Flux 0 or π in the Hubbard model on the sawtooth chain

Spin-½ electrons move on an infinite one-dimensional lattice with sites A and B in each cell. Each cell's bonds, with the far end's cell offset in brackets, are of two types:
  α (base): A–A(1), with t = 1
  β (teeth): A–B, B–A(1), with t = 2
Coordination numbers are 4 for A, and 2 for B.

  H = −Σ_bonds t T_ij + Σ_sites U d_i,

with T_ij = Σ_σ (c†_iσ c_jσ + h.c.), n_i = n_i↑ + n_i↓ and d_i = n_i↑ n_i↓. Here U = 4. In a second model t has the opposite sign on A–B, in every cell. Which has the lower ground-state energy per site e, at n = 1/4, 1/2, 1, 5/4 and 3/2 electrons per site?

Bounds are rounded outwards (lower ones down, upper ones up). Gaps come from the printed numbers.

Only the product of signs around a ring matters. The mean diagonal element of the k-th power of the matrix −t_ij sums closed walks of k steps. For k = 2 to 5 it is 9, −12, 131 and −380 in the first model, and 9, 12, 131 and 380 in the second, so rings of three sites tell them apart.

Lower bounds come from Anderson's argument. In a symmetry-averaged state equivalent terms have equal means, so one cell of H − μ Σ n_i has the same mean as any cluster operator h with the same total coefficient for each type of term. That mean is at least the lowest level of h over all particle numbers. In the second model the symmetries may change signs of c, so within a type a hopping on a reversed bond counts with a minus sign. The coefficients are optimized on the sites A0 B0 A1 B1, and then on A0 B0 A1 B1 A2 B2 A3, there with T_ij and S_i·S_j allowed on further pairs (S_i the spin at i), in 2 s a point. Sites are named by position, so B1 is site B of cell 1. Upper bounds are from matrix-product states of bond dimension up to 56. The gap between the two is given relative to the energy that the upper bound gains over uncorrelated sites, filled at random so as to minimize just the on-site terms.

For the first model at n = 1, with sites numbered from 1 as listed, the coefficients on four sites, at μ = 3.86, round to
  h = −T_13 − 1.64 T_12 − 2 T_23 − 0.36 T_34 + 1.38 d_1 + 2.62 d_3 + 4.5 d_2 − 0.5 d_4 − 1.63 n_1 − 2.23 n_3 − 4.15 n_2 + 0.29 n_4.
With 0, 1, 2, … electrons the lowest levels are about 0.00, −6.22, −11.12, −11.655, −11.649, −11.650, −11.18, −9.93, −7.44. The proved minimum gives e ≥ [−11.6546 + 3.86 × 2]/2 = −1.9673. A separate certificate, not shown, has less rounded coefficients, and its own minimum over all particle numbers gives −1.9647.

For the second, the coefficients on four sites, at μ = 0.14, round to
  h = −T_13 + 1.64 T_12 − 2 T_23 + 0.36 T_34 + 1.38 d_1 + 2.62 d_3 + 4.5 d_2 − 0.5 d_4 + 0.25 n_1 − 0.39 n_3 − 0.35 n_2 + 0.21 n_4.
The levels are about 0.00, −2.49, −3.74, −4.210, −4.209, −4.215, −3.68, 1.22, 7.44. The proved minimum gives e ≥ [−4.2146 + 0.14 × 2]/2 = −1.9673. A separate certificate with less rounded coefficients gives −1.9647.

The table's other lower bounds, including all those on 7 sites, come from separate certificates that are not shown. Unless stated otherwise, what follows uses the better lower bound in each row.
n | model | lower bound, 4 sites | lower bound, 7 sites | upper bound | uncorrelated sites | gap
1/4 | first | −1.2808 | −1.2341 | −1.1788 | 0 | 4.7%
1/4 | second | −0.7808 | −0.7639 | −0.7572 | 0 | 0.88%
1/2 | first | −2.3471 | −2.0298 | −1.9467 | 0 | 4.3%
1/2 | second | −1.4143 | −1.3704 | −1.3569 | 0 | 0.99%
1 | first | −1.9647 | −1.8439 | −1.8145 | 0 | 1.6%
1 | second | −1.9647 | −1.8439 | −1.8145 | 0 | 1.6%
5/4 | first | −0.8135 | −0.7598 | −0.7361 | 1.0000 | 1.4%
5/4 | second | −1.3808 | −1.2288 | −1.1548 | 1.0000 | 3.4%
3/2 | first | 0.5857 | 0.6296 | 0.6430 | 2.0000 | 0.99%
3/2 | second | −0.3471 | −0.0298 | 0.0533 | 2.0000 | 4.3%

The second energy minus the first lies, at
  n = 1/4: between −0.7639 + 1.1788 = 0.4149 and −0.7572 + 1.2341 = 0.4769, so the first model is lower.
  n = 1/2: between −1.3704 + 1.9467 = 0.5763 and −1.3569 + 2.0298 = 0.6729, so the first model is lower.
  n = 1: between −1.8439 + 1.8145 = −0.0294 and −1.8145 + 1.8439 = 0.0294, so these bounds do not decide. The energies are in fact equal: up to signs of c the second model reverses every t, and so does particle–hole conjugation.
  n = 5/4: between −1.2288 + 0.7361 = −0.4927 and −1.1548 + 0.7598 = −0.395, so the second model is lower.
  n = 3/2: between −0.0298 − 0.6430 = −0.6728 and 0.0533 − 0.6296 = −0.5763, so the second model is lower.
The 4-site bounds already decide n = 1/4, 1/2, 5/4 and 3/2. By continuity the two energies cross between n = 1/2 and 5/4.